Quantum Max Cut on a graph with 9 vertices and 18 edges

On 9 qubits, hᵢⱼ = (1 − SWAPᵢⱼ)/2 projects on a singlet. Bound the top eigenvalue λ of Σ hᵢⱼ over the 18 edges 1–2, 2–3, 2–8, 3–4, 3–5, 3–6, 3–7, 3–9, 4–5, 4–8, 4–9, 5–6, 5–8, 6–7, 6–8, 7–8, 7–9, 8–9.

Bounds are rounded outwards (lower ones down, upper ones up). Percentages come from the printed bounds, and the share of λ that the matching achieves is rounded down.

Any state's score bounds λ from below. A maximum cut, {1,3,6,8,9} | {2,4,5,7}, misses 3–6, 3–9, 4–5, 6–8, 8–9, and scores 13/2 as a product state. Singlets on the matching 2–8, 3–9, 4–5, 6–7 leave 1/4 on the other edges, and score 4 + 14/4 = 7.5.

From above, a star of d edges has Σh ≤ (d+1)/2, so the positive parts of 2⟨h⟩ − 1 form a fractional matching. Its dual, yᵢ + yⱼ ≥ 1 with y = 1/2 on every vertex, gives λ ≤ (18 + 4.5)/2 = 11.25.

Squares of Hermitian operators are nonnegative, and expand by h² = h and {hᵢⱼ, hᵢₖ} = (hᵢⱼ + hᵢₖ − hⱼₖ)/2. Images are under the 20 symmetries generated by (5 9)(6 7), (4 5 6 7 9) and (3 8).
  (2 − (h₁₂ + h₂₃ + h₂₈))² = 4 − 2(h₁₂ + h₂₃ + h₂₈) − 0.5(h₁₃ + h₁₈ + h₃₈), weight 6
  (3 − 2(h₃₄ + h₃₅ + h₄₅))² = 9 − 6(h₃₄ + h₃₅ + h₄₅), weight 1, 10 images
The weighted sum is ≥ 0, with constant 6×4 + 10×9 = 114. Dropping non-edges, each coefficient of −h should reach 12:
  1–2: 6×2 = 12
  2–3, 2–8: 6×2 = 12
  10 edges like 3–4: 2×6 = 12
  4–5, 4–9, 5–6, 6–7, 7–9: 2×6 = 12
So λ ≤ 114/12 = 9.5.

Diagonalization certifies 8.5773 ≤ λ ≤ 8.5774. Measured from the lower end, the stars are 31% off and these squares 11%. At level k of a hierarchy, a semidefinite program finds the best sum of squares of degree-k polynomials in Paulis or swaps:
  Pauli level 1 (9 moments): λ ≤ 11.8568, 38% off
  swap level 1 (49 moments): λ ≤ 8.9067, 3.8% off
  Pauli level 2 (49 moments): λ ≤ 8.8974, 3.7% off
  swap level 1 plus products of two edges (115 moments, 0.2 s): λ ≤ 8.5801, 0.033% off

Uncertified ⟨h⟩ at swap level 1 (in brackets, one of several top eigenstates, symmetrized), for one edge of each symmetry class: 0.84 (0.87) on 1–2, 0.54 (0.51) on 2–3, 0.43 (0.49) on 3–4, 0.54 (0.36) on 4–5. The relaxation puts 12.339 on the 36 pairs within {1…9}, where a total spin ≥ 1/2 allows (9 − 1)(9 + 3)/8 = 12. That constraint alone gives 8.8175, closing 27% of the gap.

Total spin 9/2 scores 0. For each lower total spin S, the top eigenvalue, and its bound from swap level 1 with ⟨hS²⟩ = S(S+1)⟨h⟩ imposed:
  S = 7/2, irrep [8,1], dimension 9 − 1 = 8: x/2 ≈ 4.029, where x³ − 12x² + 34x − 18 = 0; bound 4.029
  S = 5/2, irrep [7,2], dimension 36 − 9 = 27: x/2 ≈ 7.041, where x³ − 26x² + 188x − 284 = 0; bound 7.041
  S = 3/2, irrep [6,3], dimension 84 − 36 = 48: 7.919; bound 8.066
  S = 1/2, irrep [5,4], dimension 126 − 84 = 42: 8.577; bound 8.794
Only S = 1/2 has a bound reaching λ.

By the printed squares alone, the matching achieves 7.5/9.5 ≥ 78.9% of λ.